Ising model on the checkerboard lattice, with J₁, J₂, J₃ and J₅

The infinite checkerboard lattice consists of the integer points (x, y) with x + y odd, with metric R² = x² + y². Only symmetries that also keep the grid of points with x and y both even count. Each site has a spin σ = ±1, and H = Σ J σᵢσⱼ, counting each pair once, with couplings labelled by symmetry class.

class | R² | example | pairs per site
1 | 2 | (1,0) to (0,1) | 2
2 | 4 | (−1,0) to (1,0) | 1
3 | 8 | (−1,0) to (1,2) | 2
5 | 16 | (−3,0) to (1,0) | 1

Bound the ground-state energy per site, E₀, for (J₁, J₂, J₃, J₅) = (−5, 2, 2, 1), (3, 2, 1, 2), (−3, 2, 1, −1) and (5, 1, 1, −1).

With spatial averages C = ⟨σᵢσⱼ⟩, the energy per site is E = 2J₁C₁ + J₂C₂ + 2J₃C₃ + J₅C₅. An inequality that holds in every state of a small cluster can be averaged over all the cluster's symmetry images. That makes it a linear constraint on these moments in any configuration, periodic or not. Below, a, b, c, … are the values on a cluster's sites, in order, and brackets give the classes of their pairs. Each step adds a constraint that the last optimum violates, and minimizes E again. The steps were picked from a wider search, with the final certificate known.

For (−5, 2, 2, 1), E = −10C₁ + 2C₂ + 4C₃ + C₅. Term by term, E ≥ −17 at the moments (C₁, C₂, C₃, C₅) = (1, −1, −1, −1).
On the straight row a (0,−1), b (1,0), c (2,1) [ab, bc in class 1; ac in 3], ⟨(a−b+c)²⟩ = 3 − 4C₁ + 2C₃ ≥ 1, as the sum is odd, so L₁ = 1 − 2C₁ + C₃ ≥ 0. It was −2 at the last optimum; now linear programming gives E ≥ −9 at (1, −1, 1, −1).
On the right triangle a (−1,0), b (1,0), c (0,1) [ac, bc in 1; ab in 2], (a+b−c)² ≥ 1 gives L₂ = 1 − 2C₁ + C₂ ≥ 0. It was −2; now E ≥ −7 at (0, −1, −1, −1).
On (−1,0), (3,0), (1,2) [ac, bc in 3; ab in 5], (a+b+c)² ≥ 1 gives L₃ = 1 + 2C₃ + C₅ ≥ 0. It was −2; now E ≥ −6 at (1/2, 0, 0, −1).
The certificate is E + 6 = 3L₁ + 2L₂ + (1/2)L₃ + (1/2)(1 + C₅), in which no term is negative. From above, a search of periodic cells suggests σ = −1 only where x − y ≡ 1, 3 mod 8 (8-site cell). Per cell 4 of 16, 4 of 8, 8 of 16 and 8 of 8 pairs are antiparallel, which matches the optimum, so E₀ = −6.
Relative to the ordering energy (a uniformly random configuration’s energy minus this one’s), 6, the gap went 183%, 50%, 17%, 0, and dropping one constraint reopens it to 83% (L₁), 50% (L₂) or 17% (L₃). For general couplings the multipliers are −J₁ − J₂ on L₁, J₂ on L₂, (J₁ + J₂ + 2J₃)/2 on L₃ and (2J₅ − J₁ − J₂ − 2J₃)/2 on (1 + C₅). Varying J₂ alone, the proof holds for 1 ≤ J₂ ≤ 3. Above 3 the structure is beaten by σ = −1 only at (1,0), (0,1), (2,1), (1,2), with periods (4,0), (0,4) (8-site 2×2 cell), with moments (0, −1, −1, 1).

For (3, 2, 1, 2), E = 6C₁ + 2C₂ + 2C₃ + 2C₅. With L₁ to L₃, E ≥ −10 at (−1, −1, 0, −1).
On the sites of L₂, (a+b+c)² ≥ 1 gives L₄ = 1 + 2C₁ + C₂ ≥ 0. It was −2; now E ≥ −6 at (−1, 1, 0, −1).
On (−1,0), (1,0), (3,0) [ab, bc in 2; ac in 5], (a−b+c)² ≥ 1 gives L₅ = 1 − 2C₂ + C₅ ≥ 0. It was −2; now E ≥ −5 at (−1/2, 0, 0, −1).
The certificate is E + 5 = L₃ + 3L₄ + (1/2)L₅ + (1/2)(1 + C₅). Take σ = −1 only where 3x + y ≡ 1, 3 mod 8 (8-site cell). Per cell 12 of 16, 4 of 8, 8 of 16 and 8 of 8 pairs are antiparallel, which matches the optimum, so E₀ = −5.
Relative to the ordering energy, 5, the gap went 100%, 20%, 0, and dropping one constraint reopens it to 40% (L₃), 100% (L₄) or 20% (L₅). The simpler choice of σ = −1 only where x ≡ 1 mod 2 (2-site cell) has moments (−1, 1, 1, 1), so the certificate's nonzero terms are L₃ = 4 and 1 + C₅ = 2, and it lies 4 + (1/2)·2 = 5 above the lower bound.

For (−3, 2, 1, −1), E = −6C₁ + 2C₂ + 2C₃ − C₅. With L₁ to L₅, E ≥ −5 at (0, −1, −1, 1).
The certificate is E + 5 = 2L₁ + L₂ + (1 + C₂) + (1 − C₅). Take σ = −1 only at (1,0), (0,1), (2,1), (1,2), with periods (4,0), (0,4) (8-site 2×2 cell). Per cell 8 of 16, 8 of 8, 16 of 16 and 0 of 8 pairs are antiparallel, which matches the optimum, so E₀ = −5.
Relative to the ordering energy, 5, dropping one constraint reopens the gap to 40% (L₁) or 40% (L₂). For general couplings the multipliers are 2J₃ on L₁, −J₁ − 2J₃ on L₂, J₁ + J₂ + 2J₃ on (1 + C₂) and −J₅ on (1 − C₅). Varying J₅ alone, the proof holds for J₅ ≤ 0.

For (5, 1, 1, −1), E = 10C₁ + C₂ + 2C₃ − C₅. With L₁ to L₅, E ≥ −12 at (−1, 1, −1, 1).
On the sites of L₁, (a+b+c)² ≥ 1 gives L₆ = 1 + 2C₁ + C₃ ≥ 0. It was −2; now E ≥ −8 at (−1, 1, 1, 1).
The certificate is E + 8 = L₄ + 2L₆ + 4(1 + C₁) + (1 − C₅). Take σ = −1 only where x ≡ 1 mod 2 (2-site cell). Per cell 4 of 4, 0 of 2, 0 of 4 and 0 of 2 pairs are antiparallel, which matches the optimum, so E₀ = −8.
Relative to the ordering energy, 8, the gap went 50%, 0, and dropping one constraint reopens it to 25% (L₄) or 50% (L₆). As C₂ = 1 + L₄ − 2(1 + C₁), and C₂ ≤ 1 always, any configuration within ε of E₀ has 1 − (1/2)ε ≤ C₂ ≤ 1.

The searches whose results were kept took 0.5 s.